Bazley's projection for a perturbed oscillator in three dimensions

(a) A particle in three dimensions has H = −∇² + V with V = V₀ + P, V₀ = r² and P = 2/(r⁴ + 4) (ħ²/2m = 1). E₀ is its lowest energy with angular momentum ℓ = 1. Bound E₀ from below using only matrix elements of 1/P.
(b) As in (a), with P = 6/(r⁴ + 4).

Bounds are rounded outwards (lower ones down, upper ones up). Gaps and percentages come from the rounded numbers as printed.

(a) Writing ψ = rYf(r), with Y a spherical harmonic, makes f a radial function in 5 dimensions, with ∇²f = f″ + 4f′/r and weight r⁴.

With V₀ alone the levels are eₙ = 4n + 5, so E₀ ≥ 5. As P > 0, Cauchy–Schwarz gives P ≥ Σ|φᵢ⟩(M⁻¹)ᵢⱼ⟨φⱼ| over the first few eigenfunctions, with Mᵢⱼ = (φᵢ, φⱼ/P). This leaves all other levels unmoved. Here 1/P = r⁴/2 + 2. In units of ‖φ₀‖², integrals are averages over e^(−r²), with ⟨rⁿ⁺²⟩/⟨rⁿ⟩ = (n + 5)/2.

Start with φ₀ = e^(−r²/2):
  M₀₀ = ⟨2 + r⁴/2⟩ = 2 + 35/8 = 51/8
The lowest level moves to 5 + 8/51 = 263/51, which is under e₁ = 9 and so bounds E₀.

Add φ₁ = (1 − 2r²/5)e^(−r²/2), of energy 9 and squared norm 2/5:
  M₀₁ = ⟨2 − 4r²/5 + r⁴/2 − r⁶/5⟩ = 2 − 2 + 35/8 − 63/8 = −7/2
  M₁₁ = ⟨2 − 8r²/5 + 41r⁴/50 − 2r⁶/5 + 2r⁸/25⟩ = 2 − 4 + 287/40 − 63/4 + 693/40 = 27/4
On this span the operator is diag(e) + M⁻¹diag(‖φ‖²) = [[5141/985, 224/4925], [112/985, 44733/4925]]. Its characteristic equation 4925E² − 70438E + 233449 = 0 has no root below 5.217, which is under e₂ = 13 and so bounds E₀.

Upper bound. Take f = (4 + r⁴)φ with φ = e^(−7r²/8), where the prefactor cancels the denominator of P. Averaging over the normalized φ², ⟨rⁿ⁺²⟩/⟨rⁿ⟩ = 2(n + 5)/7, so ⟨r²⟩ = 10/7, ⟨r⁴⟩ = 20/7, ⟨r⁶⟩ = 360/49, ⟨r⁸⟩ = 7920/343 and ⟨r¹⁰⟩ = 205920/2401. Then
  norm = ⟨r⁸ + 8r⁴ + 16⟩ = 7920/343 + 160/7 + 16 = 21248/343
  kinetic = ⟨49r¹⁰/16 − 14r⁸ + 81r⁶/2 − 56r⁴ + 49r²⟩ = 12870/49 − 15840/49 + 14580/49 − 160 + 70 = 7200/49
  potential = ⟨r¹⁰ + 8r⁶ + 2r⁴ + 16r² + 8⟩ = 205920/2401 + 2880/49 + 40/7 + 160/7 + 8 = 434848/2401
and E₀ ≤ (7200/49 + 434848/2401)/(21248/343) = 12307/2324 < 5.296.

So 5.217 ≤ E₀ ≤ 5.296, a gap of 33% of the shift that P causes (0.238). Numerically (uncertified) E₀ ≈ 5.2384. On the same scale the lower bounds 5.000, 5.156 and 5.217 miss it by 100%, 35% and 9.0%, and the upper by 24%.

(b) With V₀ alone the levels are eₙ = 4n + 5, so E₀ ≥ 5. Here 1/P = r⁴/6 + 2/3.

Start with φ₀ = e^(−r²/2):
  M₀₀ = ⟨2/3 + r⁴/6⟩ = 2/3 + 35/24 = 17/8
The lowest level moves to 5 + 8/17 = 93/17, which is under e₁ = 9 and so bounds E₀.

Add φ₁ = (1 − 2r²/5)e^(−r²/2), of energy 9 and squared norm 2/5:
  M₀₁ = ⟨2/3 − 4r²/15 + r⁴/6 − r⁶/15⟩ = 2/3 − 2/3 + 35/24 − 21/8 = −7/6
  M₁₁ = ⟨2/3 − 8r²/15 + 41r⁴/150 − 2r⁶/15 + 2r⁸/75⟩ = 2/3 − 4/3 + 287/120 − 21/4 + 231/40 = 9/4
On this span the operator is diag(e) + M⁻¹diag(‖φ‖²) = [[5573/985, 672/4925], [336/985, 45549/4925]]. Its characteristic equation 4925E² − 73414E + 257481 = 0 has no root below 5.644, which is under e₂ = 13 and so bounds E₀.

Upper bound. Take f = (4 + r⁴)φ with φ = e^(−5r²/6), where the prefactor cancels the denominator of P. Averaging over the normalized φ², ⟨rⁿ⁺²⟩/⟨rⁿ⟩ = 3(n + 5)/10, so ⟨r²⟩ = 3/2, ⟨r⁴⟩ = 63/20, ⟨r⁶⟩ = 1701/200, ⟨r⁸⟩ = 56133/2000 and ⟨r¹⁰⟩ = 2189187/20000. Then
  norm = ⟨r⁸ + 8r⁴ + 16⟩ = 56133/2000 + 126/5 + 16 = 138533/2000
  kinetic = ⟨25r¹⁰/9 − 40r⁸/3 + 344r⁶/9 − 160r⁴/3 + 400r²/9⟩ = 243243/800 − 18711/50 + 8127/25 − 168 + 200/3 = 368593/2400
  potential = ⟨r¹⁰ + 8r⁶ + 6r⁴ + 16r² + 24⟩ = 2189187/20000 + 1701/25 + 189/10 + 24 + 24 = 4887987/20000
and E₀ ≤ (368593/2400 + 4887987/20000)/(138533/2000) < 5.746.

So 5.644 ≤ E₀ ≤ 5.746, a gap of 15% of the shift that P causes (0.693). Numerically (uncertified) E₀ ≈ 5.6926. On the same scale the lower bounds 5.000, 5.470 and 5.644 miss it by 100%, 32% and 7.0%, and the upper by 7.7%.